Bose–Hubbard model on the zincblende lattice at filling 1

Each site of the infinite zincblende lattice (the diamond net, with A and B sites alternating) holds any number of bosons, n = b†b. An A site (1/2 of all) has 4 neighbours, and a B site has 4 neighbours.
H = −Σ_⟨ij⟩ K_ij + Σ u_i, with K_ij = b_i†b_j + h.c. and u = (3/2)n(n − 1), to which B sites add n.
Bound e, the lowest energy per site at mean density ⟨n⟩ = 1.

Bounds and percentage ranges are rounded outwards (lower ends down, upper ends up). Gaps and other percentages come from the printed numbers.

Anderson's bound writes H as a sum of overlapping cluster Hamiltonians h, each at least its lowest level. A chemical potential handles the density: replacing u by v = u + n shifts e by 1. Each h conserves N = Σ n, so small N can be diagonalized (levels at or near the minimum are rounded down, to certified floors). For the tail of large N, h is bounded by a sum of one-site floors, since ±K_ij ≤ n_i + n_j.
A bond, from A to B, has h = −K₁₂ + ¼v₁ + ¼v₂. On |0, 2⟩, |1, 1⟩, |2, 0⟩ it is [7/4, −√2, 0; −√2, 3/4, −√2; 0, −√2, 5/4]. For N = 0…4 the lowest levels are 0, −0.633, −0.9205, −0.85, −0.416. For whole n the floor is 0.375n² − 1.125n ≥ n − 3 on A and 0.375n² − 0.875n ≥ n − 2.25 on B, so h ≥ N − 5.25, which is at least −0.25 from N = 5 on. So e ≥ −1 + 2 × (−0.9205) ≥ −2.841.

For the star of bonds around an A site, let h be 0.32u + 0.24n at the centre, plus the mean of 0.19u + 0.49n − 1.04K over its 4 neighbours. For N = 0…10 the lowest levels are 0, −0.316, −0.494, −0.6, −0.651, −0.6558, −0.617, −0.538, −0.419, −0.262, −0.067. For whole n the floor is 0.48n² − 1.28n ≥ 0.2n − 1.04 on the centre and 0.07125n² − 0.16125n ≥ 0.2n − 0.4425 on each of 4 tips, so h ≥ 0.2N − 2.81, which is at least −0.61 from N = 11 on.
For the star of bonds around a B site, let h be 0.81u + 0.65n at the centre, plus the mean of 0.68u + 0.9n − 2.96K over its 4 neighbours. For N = 0…8 the lowest levels are 0, −0.761, −1.315, −1.711, −1.969, −2.0937, −2.09, −1.958, −1.701, and none is below −1.318 from there to N = 11. For whole n the floor is 1.215n² − 2.715n ≥ 0.5n − 2 on the centre and 0.255n² − 0.77n ≥ 0.5n − 1.52 on each of 4 tips, so h ≥ 0.5N − 8.08, which is at least −2.08 from N = 12 on.
The stars add up to H with u replaced by u + 1.14n, so e ≥ −1.14 + 1/2 × (−0.6558) + 1/2 × (−2.0937) ≥ −2.515.

Trial states bound e from above. The best Gutzwiller product of one-site states that was found has probabilities P(0), P(1), … ≈ 0.243, 0.481, 0.231, 0.042, 0.003, <0.001, … with |⟨b⟩| = 1.01 on A, and 0.324, 0.467, 0.179, 0.028, 0.002, <0.001, … with |⟨b⟩| = 0.94 on B. From its unrounded amplitudes, on-site energy 1.441 and hopping −3.779 give e ≤ −2.338. Products of clusters of 2 sites, holding 1/4 of the bonds, give −2.346. Those of 4 sites, holding 3/8 of the bonds, give −2.351.

In the table, a cluster's bonds first have equal weights within a class, each with its share of its ends. Then each u, n and bond gets its own weight. The chemical potential is optimized for every entry. Sectors up to the listed N are certified one by one, on symmetric states, which hold the lowest level by Perron–Frobenius. A double star is a bond and every bond that touches it. Gaps from the reweighted bounds to −2.351 are relative to T = 3.78, the size of the hopping energy in the cluster product.
clusters | sites | N ≤ | states in the largest sector | e ≥ (equal) | e ≥ (reweighted) | gap | seconds
bonds | 2 | 24 | 25 | −2.841 | −2.841 | 13% | 0.1
stars | 5, 5 | 13 | 194 | −2.523 | −2.514 | 4.3% | 0.7
hexagons | 6 | 15 | 2706 | −2.527 | −2.527 | 4.7% | 0.6
double stars | 8 | 19 | 40898 | −2.480 | −2.466 | 3.0% | 11

Once averaged over the lattice's symmetries, a state has the same ⟨n⟩, ⟨u⟩ and ⟨K⟩ throughout each class, and reweighting exploits that. The optimum of the equally weighted double stars has these uncertified averages:
part | averages | its best share of the class's u or K
α: 1 B site of degree 4 | ⟨n⟩ = 0.92, ⟨u⟩ = 1.67 | 0.73
β: 1 A site of degree 4 | ⟨n⟩ = 1.08, ⟨u⟩ = 1.05 | 0.67
γ: 3 B sites of degree 1 | ⟨n⟩ = 0.91, ⟨u⟩ = 1.61 | 0.27
δ: 3 A sites of degree 1 | ⟨n⟩ = 1.09, ⟨u⟩ = 0.98 | 0.33
1 bond α–β | ⟨K⟩ = 1.85 | 0.30
3 bonds β–γ | ⟨K⟩ = 1.92 | 0.32
3 bonds α–δ | ⟨K⟩ = 1.92 | 0.38
After reweighting, ⟨u⟩ = 1.66 on B sites, ⟨u⟩ = 1.03 on A sites and ⟨K⟩ = 1.91 on bonds. Leaving the weights of n, of u or of the bonds unoptimized gives −2.466, −2.473 or −2.477. With all weights free, also making equivalent sites agree on every P(n) up to n = 4 adds nothing visible. At the reweighted optimum (−2.466) the 8-site cluster has N = 8. Thus −2.466 ≤ e ≤ −2.351, and the Gutzwiller bound is too high by 0.34% to 3.4% of T.

With the hopping scaled by s, using reweighted stars:
s | e ≥ | Gutzwiller e ≤ | its largest |⟨b⟩|
1/4 | 0.166 | 0.266 | 0.84
1/2 | −0.650 | −0.514 | 0.97
3/4 | −1.565 | −1.405 | 1.00
5/4 | −3.480 | −3.291 | 1.01
3/2 | −4.456 | −4.256 | 1.01
2 | −6.423 | −6.207 | 1.01
As e is concave in s, the true hopping energy at s = 1 is at least (−6.423 + 2.351)/1 = −4.072 and at most (−2.351 + 0.65)/0.5 = −3.402.